14 + 2 unequal charges on the sphere S² with the Coulomb repulsion 1/r

16 classical particles lie on the unit sphere in ℝ³: 14 of kind A with charge q = 1 and 2 of kind B with charge q = 3. A pair at chord distance r has the energy qq′ times 1/r. Enclose the lowest total energy E₀.

Bounds are rounded outwards (lower ones down, upper ones up). Unless stated otherwise, gaps come from the printed bounds.

With t = x·y = 1 − r²/2, two unit charges have f(t) = 1/(2 − 2t)^(1/2). The zonal polynomials of S² are P₁ = t, P₂ = (3t² − 1)/2, P₃ = (5t³ − 3t)/2, P₄ = (35t⁴ − 30t² + 3)/8, … By the addition theorem, Σ_ij z_i z_j P_k(t_ij) ≥ 0 for any weights z.

First take z = q. Then any h = Σ c_k P_k ≤ f with c₁, c₂, … ≥ 0 gives E₀ ≥ [400c₀ − 32h(1)]/2, as Σq = 20 and Σq² = 32. That is the Delsarte–Yudin problem for M = 25/2 ≈ 12.5 equal particles. If their low multipoles vanished, a particle's partners would have Σ t^j = M⟨t^j⟩ − 1, with the uniform average ⟨t^j⟩, that is −1, 3.1667, −1, 1.5, −1, 0.7857, … The best h of degree m touches f at the nodes t of their Gauss or Radau rule, with weights w, and proves 16 Σ w f. The table uses the unrounded t and w.
m | t (w) | f(t) | lower bound
1 | −2/23 (11.5) | 0.6782 | 124.7
2 | −1 (2.8), 0.206 (8.7) | 0.5000, 0.7937 | 132.90
3 | −0.636 (5.41), 0.401 (6.09) | 0.5528, 0.9134 | 136.86
4 | −1 (1.08), −0.432 (5.3), 0.463 (5.12) | 0.5000, 0.5909, 0.9648 | 137.78
5 | −0.936 (1.49), −0.390 (5.01), 0.469 (5) | 0.5082, 0.5997, 0.9706 | 137.85

A single h touches f at the same t for all pairs, whatever their charges. Instead give pairs of the kinds a and b their own h_ab = c_ab + Σ G_k[a, b] P_k ≤ f. If the matrices G_k are positive semidefinite, each multipole term T_k = ½ Σ_ij q_i q_j G_k[a_i, a_j] P_k(t_ij) is nonnegative, and E is a constant plus Σ_pairs qq′(f − h_ab) + Σ T_k. A certificate of degree 4, checked in interval arithmetic, is
h_AA = 0.84799 + 0.582 P₁ + 0.3554 P₂ + 0.1863 P₃ + 0.0649 P₄
h_AB = 0.82168 + 0.4975 P₁ + 0.2494 P₂ + 0.095 P₃ + 0.0207 P₄
h_BB = 0.79199 + 0.4253 P₁ + 0.1751 P₂ + 0.0485 P₃ + 0.0067 P₄
The G_k pass an exact positivity test, with determinants 1.8×10⁻⁵, 3.0×10⁻⁵, 1.1×10⁻⁵, 6.3×10⁻⁶. The constant is qq′c_ab for each pair, less ½q² Σ_k G_k[a, a] for each particle:
E₀ ≥ 91 × 0.84799 + 84 × 0.82168 + 9 × 0.79199 − 7 × 1.1886 − 9 × 0.6556 = 139.09552.

Semidefinite programs give the best certificates. The middle columns are the dual optimum's nearest shell with at least 0.05 partners, as t (partners), and are uncertified.
degree | A around A | A around B | B around B | lower bound | seconds
1 | −0.023 (13) | −0.136 (14) | −0.26 (1) | 125.0 | 0.07
2 | 0.294 (9.98) | 0.13 (10.23) | −0.068 (1) | 133.36 | 0.1
4 | 0.601 (5.22) | 0.316 (7.89) | −0.018 (0.28) | 139.110 | 0.2
5 | 0.637 (4.36) | 0.363 (7.42) | −0.728 (1) | 139.658 | 0.2
6 | 0.643 (4.14) | 0.404 (6.56) | −0.574 (0.29) | 139.8225 | 0.3
10 | 0.646 (4.08) | 0.4 (6.63) | −0.533 (0.43) | 139.8320 | 0.5
18 | 0.648 (4.05) | 0.398 (6.66) | −0.531 (0.44) | 139.8358 | 0.8

The best of 800 numerical descents (point group D7d) has its nearest pairs in these ranges (up to four in a row).
pairs | t (partners) | energy of all such pairs
A around A | 0.68 to 0.63 (4), 0.05 (2), −0.05 (2), −0.63 to −0.68 (4) | 72.3443
A around B | 0.38 (7), −0.38 (7) | 63.0126
B around B | −1 (1) | 4.5000
So 139.8358 ≤ E₀ ≤ 139.8569. Relative to the correlation energy (the 44.14 saved over random positions), the gap is 4.5% with a single h of degree 5, and with matrices 34% at degree 1, 15% at 2, 1.7% at 4, 0.45% at 5, 0.078% at 6, 0.056% at 10 and 0.048% at 18.

From unrounded values, the last gap comes from f − h on AA pairs (70%), T₂ (9%), f − h on AB pairs (8%), T₆ (7%) and other terms, each no larger (6% in all). In the degree-18 certificate, the top eigenvectors of G₁, G₂, …, times the charges, weight a B 2.46, 1.93, 1.29, 0.53, −0.27, −1.63 times as much as an A, against the charge ratio 3.